Lowest energy at 3/2 flux quanta per cell in a rectangular lattice with plane group pm

A spinless charge in the infinite plane has H = (−i∇ − A)² + V, with

V = 0.2 C₁ − 0.2 C₂ + 0.2 C₃
C₁ = cos y
C₂ = cos x cos y
C₃ = cos x sin y

The coordinates are the phases bᵢ·r of the cell's reciprocal basis, so ∇² = ∂x² + 2∂y², with energies in units of ħ²b₁²/2m. Reciprocal vectors G = (h, j) have integer entries, and |G|² = h² + 2j². Lengths are in units of 1/b₁. The field B = curl A is uniform, and B times the cell's area is 2π × 3/2. Bound the bottom E₀ of the spectrum.

Bounds are rounded outwards (lower ones down, upper ones up) unless marked ≈, and the factors exp(−X/2) and √(1 − exp(−X)) below are rounded up. Percentages come from the printed numbers.

The cell's area is 4π²/√2, so B ≈ 0.33761862, and without V the Landau levels are (2n + 1)B. Term by term V ≥ −(0.2×1 + 0.2×1 + 0.2×1) = −0.6, and subdividing the cell proves V ≥ v = −0.448. Hence E₀ ≥ B + v ≥ −0.1104. By the diamagnetic inequality, E₀ is also at least its value with no field, which plane waves put above −0.0168. To mix the two, let K = (−i∇ − A)² ≥ B and write H = 0.8K + (0.2K + V). The bracket is at least the bottom of −0.2∇² + V, which plane waves put above −0.0865. So E₀ ≥ 0.8B − 0.0865 ≥ 0.1835, better than either.

Let P project on the lowest Landau level. It turns a wave exp(iG·r) into exp(−X/2) times a unitary, with X = |G|²/2B. These are the waves of V and V²:

wave | G² | sum of coefficients' sizes ≤ | X | exp(−X/2) ≤
C₁ | 2 | 1 | 2.962 | 0.228
C₂ | 3 | 1 | 4.443 | 0.109
C₃ | 3 | 1 | 4.443 | 0.109
C₄ = cos x | 1 | 1 | 1.481 | 0.477
C₅ = cos 2x | 4 | 1 | 5.92 | 0.052
C₆ = cos 2y | 8 | 1 | 11.8 | 0.003
C₇ = sin 2y | 8 | 1 | 11.8 | 0.003
C₈ = cos x cos 2y | 9 | 1 | 13.3 | 0.002
C₉ = cos x sin 2y | 9 | 1 | 13.3 | 0.002
C₁₁ = cos 2x sin 2y | 12 | 1 | 17.8 | 0.001

So ‖PVP‖ ≤ 0.2×0.228 + 0.2×0.109 + 0.2×0.109 = 0.0892. Each wave leaks out of the level with amplitude √(1 − exp(−X)), so the squared coupling to higher levels is at most (0.2×0.974 + 0.2×0.995 + 0.2×0.995)² ≤ 0.3515. It's also at most ‖PV²P‖, and
V² = 0.04 − 0.04 C₄ + 0.02 C₅ + 0.02 C₆ − 0.02 C₇ − 0.04 C₈ + 0.04 C₉ − 0.02 C₁₁
makes that at most 0.04 + 0.04×0.477 + 0.02×0.052 + 0.02×0.003 + 0.02×0.003 + 0.04×0.002 + 0.04×0.002 + 0.02×0.001 ≤ 0.0605. The two blocks of H are at least B − 0.0892 ≥ 0.24841 and 3B + v ≥ 0.56485. The 2×2 matrix with that diagonal and squared coupling 0.0605 gives E₀ ≥ 0.1141, which is no improvement. From above, the level's Gaussian state damps each wave by exp(−X). Centred at (1, 1)π, where C₁ ≈ −1.000, C₂ ≈ 1.000 and C₃ ≈ 0, it gives E₀ ≤ 0.3250.

The unitaries for (1, 0) and (0, 1) commute up to exp(±2πi × 2/3), so they reduce to 3×3 clock and shift matrices, times phases exp(iθ₁) and exp(iθ₂). Now let P keep N levels. At each θ, Ritz's method gives an upper bound. Any E < (2N + 1)B + v is a lower one if no eigenvalue falls below it on subtracting [PV²P − (PVP)²]/[(2N + 1)B + v − E] (Schur). The best state's energy is stationary in θ, so a grid of half-spacing δ misses it by at most ½Σ|V(G)|(|h| + |j|)²δ² ≈ 0.666δ², an allowance that the lower bounds include.

N | (2N + 1)B + v | E₀ ≥ | E₀ ≤ | width/(B − E₀) | allowance for θ | time
1 | 0.56 | 0.1729 | 0.2883 | 174% | 0.0023 | 0.3 s
2 | 1.24 | 0.2492 | 0.2868 | 57% | 0.00025 | 1.1 s
4 | 2.59 | 0.2677 | 0.2782 | 16% | 0.00025 | 1.3 s
8 | 5.29 | 0.27116 | 0.27173 | 0.86% | 3.1×10⁻⁶ | 3.2 s
20 | 13.39 | 0.2712549 | 0.2712584 | 0.0053% | 3.1×10⁻⁶ | 9.1 s

So 0.2712549 ≤ E₀ ≤ 0.2712584, and the lattice lowers the energy by between 0.0663602 and 0.0663638. The lowest level's upper bound alone finds 74% of the proved 0.0663602. At other fields:

flux quanta | B | E₀ | B − E₀
0 | 0 | [−0.0168, −0.0167] | [0.0167, 0.0168]
1 | 0.22508 | [0.1807, 0.1810] | [0.0440, 0.0444]
3/2 | 0.33761862 | [0.2712549, 0.2712584] | [0.0663602, 0.0663638]
4 | 0.90032 | [0.7450, 0.7452] | [0.1551, 0.1554]